Spin conditions in density-matrix bounds: BH⁻, (5e, 8o)

The bond length is set to 1.29 Å. H is the Coulomb Hamiltonian of 5 electrons in the 8 natural orbitals of a CASSCF/6-31G solution, averaged equally over ²B₁ and ⁴A₂, with 1 inner orbital (1 a₁) kept full. This finite model is defined by its integrals in double precision, and its lower bounds say nothing about the continuum.

Orbitals (C2v labels; main atomic weights; outer means beyond the valence shells):
1 (a₁): σ; H 1s 52%, B 2s 31%
2 (a₁): σ on B; B 2s 55%, B 2p 39%
3 (b₁), 4 (b₂): B 2pπ
5 (a₁): σ*; B 2p 43%, H 1s 42%
6 (a₁): outer B sσ
7 (b₁), 8 (b₂): outer B pπ

The determinant Φ with occupations |22100000⟩ and unpaired spins up lies at −25.0507 hartree. E is H's lowest doublet eigenvalue, in millihartree (mEh) from there, and −E will be called the correlation energy. How much does each way of imposing the spin tighten the lower bound, and can the bounds order the doublet and the quartet of this H?

Energy bounds are rounded outwards (lower ones down, upper ones up). The gaps and percentages that follow come from the printed numbers.

⟨H⟩ is linear in the one- and two-electron density matrices (the moments), so its minimum under conditions that every state obeys is a lower bound, here certified in interval arithmetic. The minimizing moments are called the optimum. With annihilators a, occupations n = a†a and their total N, ⟨B†B⟩ ≥ 0 for any linear combination B of monomials aa (D), a†a† (Q) or a†a (G). For aaa (T1) or a†aa (T2), the three-electron terms cancel in ⟨B†B + BB†⟩ ≥ 0. T2′ is ⟨B†B + CC†⟩ ≥ 0, where C is of type a†aa and B adds single annihilators to it.

Full CI (252 ²B₁ functions) gives a state Ψ with the leading weights |22100000⟩ 0.943, |20120000⟩ 0.027, |02102000⟩ 0.0053, |11120000⟩ 0.0048, |21000110⟩ 0.0034, |20100200⟩ 0.0028 and occupations 1.973, 1.920, 0.995, 0.067, 0.026, 0.012, 0.007, 0.001. Another doublet has practically the same energy, so an optimum may resemble a mixture of states more than Ψ. Ψ proves E ≤ −47.781 and is numerically exact, so a lower bound's gap to that is its own slack. The lowest quartet (⁴A₂, led by |21110000⟩ 0.973, |01112000⟩ 0.0067) is at most −43.384 and the lowest sextet (⁶A₂, led by |11111000⟩ 0.992, |11110100⟩ 0.0028) is at most 437.2.

With only ⟨X(N − 5)⟩ = 0, for X = 1 or a†a, every spin is admitted. ⟨X(S_z − 1/2)⟩ = 0 admits every S ≥ 1/2. ⟨S²⟩ = 3/4 can also be put on spin-averaged moments. One can also fix ⟨S²⟩ together with any S_z of the doublet. In the top component, S_z = 1/2, which is Ψ's and has 3 ↑ and 2 ↓ electrons, ⟨S₋S₊⟩ = 3/4 − 1/2×3/2 = 0, so ⟨XS₊⟩ = 0 as well.

Lower bounds on E, with gaps over the correlation energy (– was not run):
imposed | moments | DQG | DQG+T1 | DQG+T1+T2′ | seconds | ⟨S²⟩ at DQG
no spin | 352 | −70.9 (48%) | −63.15 (32%) | −50.86 (6.4%) | 0.09/0.2/1.6 | 1.75
S², averaged | 352 | −63.74 (33%) | −59.28 (24%) | −49.082 (2.7%) | 0.2/0.3/2.0 | 0.75
S_z = 1/2 alone | 876 | −63.17 (32%) | −57.54 (20%) | – | 0.6/1.1 | 1.88
S², S_z = 1/2, S₊ | 876 | −55.91 (17%) | −53.47 (12%) | −48.009 (0.48%) | 0.8/1.1/13 | 0.75

The top component closes 49% of the averaged DQG gap.

With S_z = 1/2 alone, the DQG optimum breaks ⟨XS₊⟩ = 0 for X = a†₄↓a₄↑.
term of XS₊ | Ψ | that optimum
a†₁↑a†₄↓a₄↑a₁↓ | 0.000 | 0.000
a†₂↑a†₄↓a₄↑a₂↓ | 0.000 | 0.121
a†₃↑a†₄↓a₄↑a₃↓ | 0.000 | 0.128
n₄↓ − n₄↑n₄↓ | 0.001 | 0.129
a†₄↓a†₅↑a₅↓a₄↑ | 0.000 | 0.001
a†₄↓a†₆↑a₆↓a₄↑ | 0.000 | 0.001
a†₄↓a†₇↑a₇↓a₄↑ | 0.000 | 0.000
a†₄↓a†₈↑a₈↓a₄↑ | −0.001 | 0.000
sum | 0.000 | 0.380

Even in the top component, the DQG optimum violates T1, for example on orbitals 1 [σ], 2 [σ on B] and 5 [σ*]. Take B₁ = a₅↓a₂↑a₁↓, B₂ = a₅↓a₁↓a₁↑ and B₃ = a₅↓a₂↓a₁↑ (braces are anticommutators).
rounded mean of | Ψ | DQG
{B₁†, B₁} = n₁↓n₂↑n₅↓ + (1−n₁↓)(1−n₂↑)(1−n₅↓) = 1 − n₁↓ − n₂↑ − n₅↓ + n₁↓n₂↑ + n₁↓n₅↓ + n₂↑n₅↓ | 0.0046 | 0.0063
{B₂†, B₂} = n₁↑n₁↓n₅↓ + (1−n₁↑)(1−n₁↓)(1−n₅↓) | 0.0042 | 0.0044
{B₃†, B₃} = n₁↑n₂↓n₅↓ + (1−n₁↑)(1−n₂↓)(1−n₅↓) | 0.0050 | 0.0043
{B₁†, B₂} = −[n₁↓n₅↓ − (1−n₁↓)(1−n₅↓)]a†₂↑a₁↑ = (1 − n₁↓ − n₅↓)a†₂↑a₁↑ | −0.0036 | −0.0056
{B₁†, B₃} = [n₅↓ + (1−n₅↓)]a†₁↓a†₂↑a₂↓a₁↑ = a†₁↓a†₂↑a₂↓a₁↑ | −0.0039 | −0.0011
{B₂†, B₃} = [n₁↑n₅↓ − (1−n₁↑)(1−n₅↓)]a†₁↓a₂↓ = −(1 − n₁↑ − n₅↓)a†₁↓a₂↓ | 0.0042 | 0.0048
For B = B₁ + 2B₂ − B₃, the last column gives ⟨B†B + BB†⟩ = 0.0063 + 4×0.0044 + 0.0043 − 4×0.0056 + 2×0.0011 − 4×0.0048 = −0.0112, against 0.0030 in Ψ. Alone, this 3×3 block gives E ≥ −55.72, closing 2.3% of the gap.

There too, the DQG optimum violates T2, for example on orbitals 1 [σ], 2 [σ on B] and 5 [σ*]. Take B₁ = a†₁↑a₅↓a₁↓ and B₂ = a†₂↑a₅↓a₁↓.
rounded mean of | Ψ | DQG
{B₁†, B₁} = (1−n₁↑)n₁↓n₅↓ + n₁↑(1−n₁↓)(1−n₅↓) = n₁↑ − n₁↑n₁↓ − n₁↑n₅↓ + n₁↓n₅↓ | 0.0058 | 0.0044
{B₂†, B₂} = n₁↓(1−n₂↑)n₅↓ + (1−n₁↓)n₂↑(1−n₅↓) | 0.0054 | 0.0025
{B₁†, B₂} = −[n₁↓n₅↓ − (1−n₁↓)(1−n₅↓)]a†₂↑a₁↑ = (1 − n₁↓ − n₅↓)a†₂↑a₁↑ | −0.0036 | −0.0056
In the last column the cross term's size exceeds the Cauchy–Schwarz limit √(0.0044×0.0025) = 0.0033. For B = B₁ + B₂, ⟨B†B + BB†⟩ = 0.0044 + 0.0025 − 2×0.0056 = −0.0043, against 0.0040 in Ψ. Alone, this 2×2 block gives E ≥ −55.84, closing 0.9% of the gap.

With averaged moments, the DQG optimum violates T1, for example on orbitals 1 [σ], 4 [B 2pπ] and 5 [σ*]. For B = a₅↑a₄↑a₁↑, {B†, B} = n₁↑n₄↑n₅↑ + (1−n₁↑)(1−n₄↑)(1−n₅↑) = 1 − n₁↑ − n₄↑ − n₅↑ + n₁↑n₄↑ + n₁↑n₅↑ + n₄↑n₅↑ has the mean 0.001 in the averaged Ψ, but −0.003 in that optimum.

The quartet is bounded with averaged moments and ⟨S²⟩ = 15/4. With the top component's bounds and the two trial energies, that encloses its height above the doublet.
conditions | quartet ≥ | at least | at most
DQG | −53.16 | −53.16 − (−47.781) = −5.379 | −43.384 − (−55.91) = 12.526
DQG+T1 | −49.38 | −49.38 − (−47.781) = −1.599 | −43.384 − (−53.47) = 10.086
DQG+T1+T2′ | −43.930 | −43.930 − (−47.781) = 3.851 | −43.384 − (−48.009) = 4.625
DQG+T1+T2′ proves that the doublet is the lower of the two in these orbitals, and the last rung pins the splitting to a width of 0.774, or 18% of the trial energies' difference.